Replacing the long-range repulsion in a C₁₂H₁₀ hydrocarbon with one square and one octagon by a short-range lower bound

The molecule is C₁₂H₁₀, with the SMILES C=C1C=CC=CC=C2C1=CC2=C. Its 12 carbons, numbered in that order, have one π orbital each, and the 13 bonds are 1–2–…–12, 2–9 and 8–11. The Hamiltonian is H = −t Σ hᵢⱼ + U Σ nᵢ↑nᵢ↓ + Σ Vᵢⱼ(nᵢ − 1)(nⱼ − 1), where hᵢⱼ = Σσ (c†ᵢσ cⱼσ + h.c.) hops along a bond. Here t = 2.4 eV and U = 11.26 eV. The geometry is idealized as flat, with bonds of 1.4 Å, regular rings and radial bonds from the rings. The last sum has each pair of atoms once. At r Å apart, Vᵢⱼ is Ohno's form U/√(1 + (Ur/14.4)²) rounded to 0.01 eV, which at the shortest distances gives 7.59 eV at 1.40 Å, 6.11 eV at 1.98 Å and 5.42 eV at 2.33 Å.

E₀ is the lowest energy of this finite Pariser–Parr–Pople model with 12 π electrons. How much of the repulsion can a short-range model keep, while staying below it as an operator?

Bounds are rounded outwards (lower ones down, upper ones up), and the uniform repulsion W is rounded down. Errors come from the printed numbers.

Up to one-body terms the repulsion is ½Σᵢⱼ Vᵢⱼnᵢnⱼ, with Vᵢᵢ = U. Some of its rows are:
atom 1: 11.26, 7.59, 5.42, 3.67, 2.95, 2.76, 2.95, 3.67, 5.42, 4.49, 3.34, 2.56
atom 2: 7.59, 11.26, 7.59, 4.99, 3.98, 3.72, 3.98, 4.99, 7.59, 4.99, 3.98, 2.91
atom 3: 5.42, 7.59, 11.26, 7.59, 4.99, 3.98, 3.72, 3.98, 4.99, 3.49, 3.09, 2.40
atom 4: 3.67, 4.99, 7.59, 11.26, 7.59, 4.99, 3.98, 3.72, 3.98, 2.91, 2.80, 2.26
atom 5: 2.95, 3.98, 4.99, 7.59, 11.26, 7.59, 4.99, 3.98, 3.72, 2.80, 2.91, 2.40
atom 6: 2.76, 3.72, 3.98, 4.99, 7.59, 11.26, 7.59, 4.99, 3.98, 3.09, 3.49, 2.91

Put xᵢ = nᵢ − 1, so that Σxᵢ = 0; all eigenvalues below are on such neutral vectors. If V − W is positive semidefinite on them, dropping ½x·(V − W)x can only lower the energy. This is Onsager's argument, and it leaves the repulsion W and a one-body potential. The simpler model's ground state, tried in the full H, also gives an upper bound. A uniform on-site W can be as large as V's least eigenvalue, 1.592 eV, whose charge pattern is (0.10, −0.36, 0.21, −0.16, 0.16, −0.19, 0.28, −0.47, 0.47, −0.27, 0.34, −0.11). With W = 1.59 eV, the dropped term's mean in H's numerical ground state is spread over V's eigenvectors as follows.

eigenvalue v | ⟨x²⟩ along it | ½(v − 1.59)⟨x²⟩
1.592 | 0.6965 | 0.001
2.068 | 0.6316 | 0.151
2.190 | 0.6311 | 0.189
2.924 | 0.5156 | 0.344
3.835 | 0.4606 | 0.517
4.023 | 0.4512 | 0.549
6.043 | 0.2664 | 0.593
6.900 | 0.2602 | 0.691
9.088 | 0.1755 | 0.658
15.218 | 0.1021 | 0.696
18.629 | 0.0718 | 0.612

A small semidefinite program then chooses, for each of three ranges, a W that is positive semidefinite on neutral vectors and makes that mean nearly least, and V − W ⪰ 0 is checked exactly after rounding. The longest-ranged W is not shown. The table has each entry where some W isn't 0.

atom or pair | V | W on-site | W up to one bond
1 | 11.26 | 5.27 | 4.57
2 | 11.26 | 0.13 | 3.39
3 | 11.26 | 2.99 | 4.44
4 | 11.26 | 1.39 | 5.04
5 | 11.26 | 1.91 | 4.28
6 | 11.26 | 1.88 | 4.76
7 | 11.26 | 1.80 | 4.55
8 | 11.26 | 1.27 | 3.30
9 | 11.26 | 1.27 | 3.66
10 | 11.26 | 2.96 | 4.02
11 | 11.26 | 0.15 | 3.65
12 | 11.26 | 5.48 | 6.06
1–2 | 7.59 | 0 | 0.65
2–3 | 7.59 | 0 | 0.98
2–9 | 7.59 | 0 | 1.13
3–4 | 7.59 | 0 | 1.71
4–5 | 7.59 | 0 | 1.54
5–6 | 7.59 | 0 | 1.35
6–7 | 7.59 | 0 | 1.71
7–8 | 7.59 | 0 | 1.08
8–9 | 7.59 | 0 | 0.76
8–11 | 7.59 | 0 | 0.76
9–10 | 7.59 | 0 | 0.94
10–11 | 7.59 | 0 | 0.73
11–12 | 7.59 | 0 | 1.64

Each interacting model's energy is certified by Barta's inequality in Lieb's cone of spin-reflection-positive states, in about 5.4 s. The best determinant found, which breaks spin symmetry with |n↑ − n↓| up to 0.57, gives −24.026 eV, which is 1.842 eV above the last row's upper bound. Errors are measured from that bound, as shares of this correlation energy.

W | largest eigenvalue of V − W | dropped term's mean in H's state | Σ⟨nᵢ↑nᵢ↓⟩ in the simpler model | E₀ ≥ | E₀ ≤ | lower bound's error
none (Hartree) | 18.63 | 8.389 | 3.00 | −36.468 | −23.153 | 575%
uniform on-site | 17.04 | 5.001 | 2.67 | −31.960 | −24.365 | 331%
on-site | 16.66 | 3.977 | 2.49 | −30.657 | −24.751 | 260%
up to one bond | 12.00 | 1.734 | 2.33 | −27.832 | −25.569 | 107%
up to two bonds | 5.44 | 0.730 | 2.21 | −26.645 | −25.815 | 42%
all of V | 0.00 | 0.000 | 2.13 | −25.869 | −25.868 | –

Cutting V off in the fluctuations x, while keeping the one-body potential, isn't safe. Taking U alone or U and the bonds' Vᵢⱼ as W leaves least eigenvalues of −9.67 and −10.46 eV in V − W, and gives energies of about −15.119 and −40.456 eV, the first of which is above E₀.